Two strictly correlated electrons in a Gaussian dot with a dome-shaped core

In the continuous plane, two electrons have a density ρ that is the sum of a part ∝ (1 − r²/4)³ for r < 2, holding 0.25, and a part ∝ exp(−r²/4), holding 1.75. Pairs at distance d repel with w = 1/d. V is the least mean repulsion of any plan, a joint distribution of the two positions with density ρ.

Bounds on the repulsion are rounded outwards (lower ones down, upper ones up). Gaps come from the printed numbers.

The distance is at most r₁ + r₂, with equality on opposite sides of the centre. Its mean is therefore at most ∫rρ ≈ 0.25·0.8127 + 1.75·1.772 ≈ 3.304, and as w is falling and convex, V ≥ w(∫rρ) ≥ 0.302. Placing the second electron at −r₁ gives V ≤ ∫ρ/(4r) ≤ 0.503. Convexity also makes it best to match small radii with large ones, since swapping partners brings two distances closer together whenever one pair has both larger radii. With N(r) the mean number within r, the optimal plan has N(r₁) = t and N(r₂) = 2 − t, for t uniform in (0, 1). The two radii meet at r = 1.51.

To bound its energy, cut t into K equal slices. Since w is convex, a pair's mean repulsion in a slice is at least w at its mean distance (Jensen), and at most the chord of w there, drawn across all distances that the positions' ranges allow (w at the least, if they are unbounded). For K = 5, with the chords from unrounded radii:
t | inner radius | outer radius | mean distance | repulsion ≥ | ≤
0 to 0.2 | 0 to 0.558 | 2.95 to ∞ | 0.3667 + 3.524 | 0.2570 | 0.3395
0.2 to 0.4 | 0.558 to 0.819 | 2.43 to 2.95 | 0.6931 + 2.666 | 0.2976 | 0.3017
0.4 to 0.6 | 0.819 to 1.05 | 2.07 to 2.43 | 0.9340 + 2.242 | 0.3148 | 0.3176
0.6 to 0.8 | 1.05 to 1.27 | 1.77 to 2.07 | 1.159 + 1.916 | 0.3252 | 0.3276
0.8 to 1 | 1.27 to 1.51 | 1.51 to 1.77 | 1.388 + 1.636 | 0.3306 | 0.3330

Averaging over the slices, with the last upper bound standing for V in gap/V:
K | V ≥ | V ≤ | gap/V | time
1 | 0.302 | 0.664 | 118% | <0.01 s
2 | 0.304 | 0.394 | 29% | <0.01 s
5 | 0.30504 | 0.32388 | 6.2% | <0.01 s
20 | 0.30548 | 0.30770 | 0.73% | 0.02 s
100 | 0.305557 | 0.305787 | 0.075% | 0.1 s
500 | 0.3055661 | 0.3055948 | 0.0094% | 0.5 s

The dual certificate is the Kantorovich potential u, with u′(r) = w′(r + f), where f is the partner's radius, and u(∞) = 0. Then u(r₁) + u(r₂) − w(d) is greatest on the plan, where it equals 0.588, so V = ∫ρu − 0.588. Uncertified values:
r | N(r) | f | w(r + f) | u(r) | u(f)
0.12 | 0.010 | 4.55 | 0.214 | 0.584 | 0.218
0.27 | 0.049 | 3.78 | 0.247 | 0.576 | 0.259
0.48 | 0.151 | 3.13 | 0.277 | 0.561 | 0.304
0.7 | 0.304 | 2.65 | 0.299 | 0.543 | 0.344
0.88 | 0.452 | 2.33 | 0.312 | 0.526 | 0.374
1 | 0.558 | 2.138 | 0.319 | 0.514 | 0.393
1.2 | 0.737 | 1.86 | 0.327 | 0.494 | 0.422
1.4 | 0.911 | 1.62 | 0.331 | 0.472 | 0.448
1.6 | 1.073 | 1.42 | 0.331 | 0.450 | 0.470
1.9 | 1.290 | 1.17 | 0.326 | 0.417 | 0.497
2.4 | 1.585 | 0.836 | 0.309 | 0.367 | 0.531
3.1 | 1.842 | 0.493 | 0.278 | 0.306 | 0.560